A one-dimensional cluster A₂B₂ with contact forces

The real line holds two bosons A of mass 1 and two bosons B of mass 3. H = Σpᵢ²/2mᵢ + Σgᵢⱼδ(xᵢ − xⱼ) over six pairs (ħ = 1), where g(AA) = 1, g(AB) = −4 and g(BB) = −1. Is A₂B₂ stable, and where is the bottom E of its spectrum?

Decimal bounds, including those on the margin of stability, are rounded outwards (lower ones down, upper ones up). Percentages come from the printed bounds.

A pair of reduced mass μ has the cusp exp(−κ|x|), with κ = −μg: κ(AA) = −1 × 1/2 = −1/2, κ(AB) = 4 × 3/4 = 3 and κ(BB) = 1 × 3/2 = 3/2. So AB is bound at −½ × 3 × 4 = −6 and B₂ is bound at −½ × 3/2 × 1 = −3/4.

Hall–Post: the internal kinetic energy is the sum of the pairs' relative ones with weights (mᵢ + mⱼ)/8, and each weight divides that pair's energy. Dropping the AA repulsion leaves E ≥ −4 × 6/(1/2) − (3/4)/(3/4) = −49.

Barta: E is at least the least Hψ/ψ of any positive ψ. The product ψ of the six cusps cancels every δ, and decays in each gap at the rate a = Σκ of the pairs spanning it. With vᵢ = −∂ᵢ ln ψ/mᵢ, the four orderings up to reflection have
ordering | a | v | Hψ/ψ = −Σ½mv² | probability
AABB | 11/2, 12, 15/2 | −11/2, −13/2, 3/2, 5/2 | −121/8 − 169/8 − 27/8 − 75/8 = −49 | 385/1737
ABAB | 11/2, 7, 15/2 | −11/2, −1/2, −1/2, 5/2 | −121/8 − 3/8 − 1/8 − 75/8 = −25 | 220/579
ABBA | 11/2, 7, 11/2 | −11/2, −1/2, 1/2, 11/2 | −121/8 − 3/8 − 3/8 − 121/8 = −31 | 50/193
BAAB | 15/2, 7, 15/2 | −5/2, 1/2, −1/2, 5/2 | −75/8 − 1/8 − 1/8 − 75/8 = −19 | 242/1737
The least value, in AABB, proves E ≥ −49. The probabilities go as 1/Πa, halved for ABBA and BAAB with no separate mirror image, and averaging gives E ≤ −17971/579 ≤ −31.0379.

The v need not be a gradient. Squaring ∂ᵢ + mᵢvᵢ proves E ≥ −max Σ½mv² whenever the separation speeds of two neighbours, before and after their exchange, add up to at least −2g: −2 for AA, 8 for AB and 2 for BB. The optimum rounds to this, with v reversed and negated in mirror images.
ordering | v | Σ½mv²
AABB | −4.35, −5.35, 1.12, 2.12 | 32.3957
ABAB | −5.55, −1.32, 0.21, 3.09 | 32.35905
ABBA | −5.62, −0.5, 0.5, 5.62 | 32.3344
BAAB | −3.27, 0.5, −0.5, 3.27 | 32.3287
In ABAB, for instance, AB has 4.23 + 3.77 = 8 with BAAB, BA has 1.53 + 6.47 = 8 with AABB and AB has 2.88 + 5.12 = 8 with ABBA. Hence E ≥ −32.3957.

For an upper bound, let the rate in a gap depend freely on the two groups that it separates: a = 5.4 for A–AB₂, 8.2 for B–A₂B, 11 for A₂–B₂ and 8 for AB–AB.
ordering | probability, rounded to sum to 1 | v | Σ½mv² | contacts Σga
AABB | 0.2583 | −5.4, −5.6, 14/15, 41/15 | 42.77 | 5.4 − 44 − 8.2 = −46.8
ABAB | 0.3551 | −5.4, −13/15, −0.2, 41/15 | 26.93 | −21.6 − 32 − 32.8 = −86.4
ABBA | 0.2697 | −5.4, −13/15, 13/15, 5.4 | 31.41 | −21.6 − 8 − 21.6 = −51.2
BAAB | 0.1169 | −41/15, 0.2, −0.2, 41/15 | 22.45 | −32.8 + 8 − 32.8 = −57.6
The unrounded entries give E ≤ −31.6041, and sums of 3, 8 and 24 such functions, with identical particles told apart and then symmetrized, give −31.7152, −31.8506 and −31.8834 (1.3 s).

Against E ≤ −31.8834, relative gaps are 54% for Hall–Post, 54% for Barta and 1.5% for the unrounded v, whose bound is −32.3613 (10 ms). Dropping the AA repulsion lowers that to −34.760. Uncertified, the optimum's multipliers (and the trial state) give probability 0.324 (0.354) to ABAB, 0.317 (0.281) to AABB and 0.267 (0.262) to ABBA, the trial state's three likeliest orderings, while ⟨δ⟩ is 2.23 (2.29) for AA, 3.94 (3.87) for AB and 3.92 (4.17) for BB.

The same bound on the fragments gives thresholds of at least −16.8534 for A + AB₂, −12 for AB + AB, at least −10.8583 for B + A₂B and −3/4 for A₂ + B₂. So A₂B₂ is stable, by at least 15.0300, or about 47% of |E|.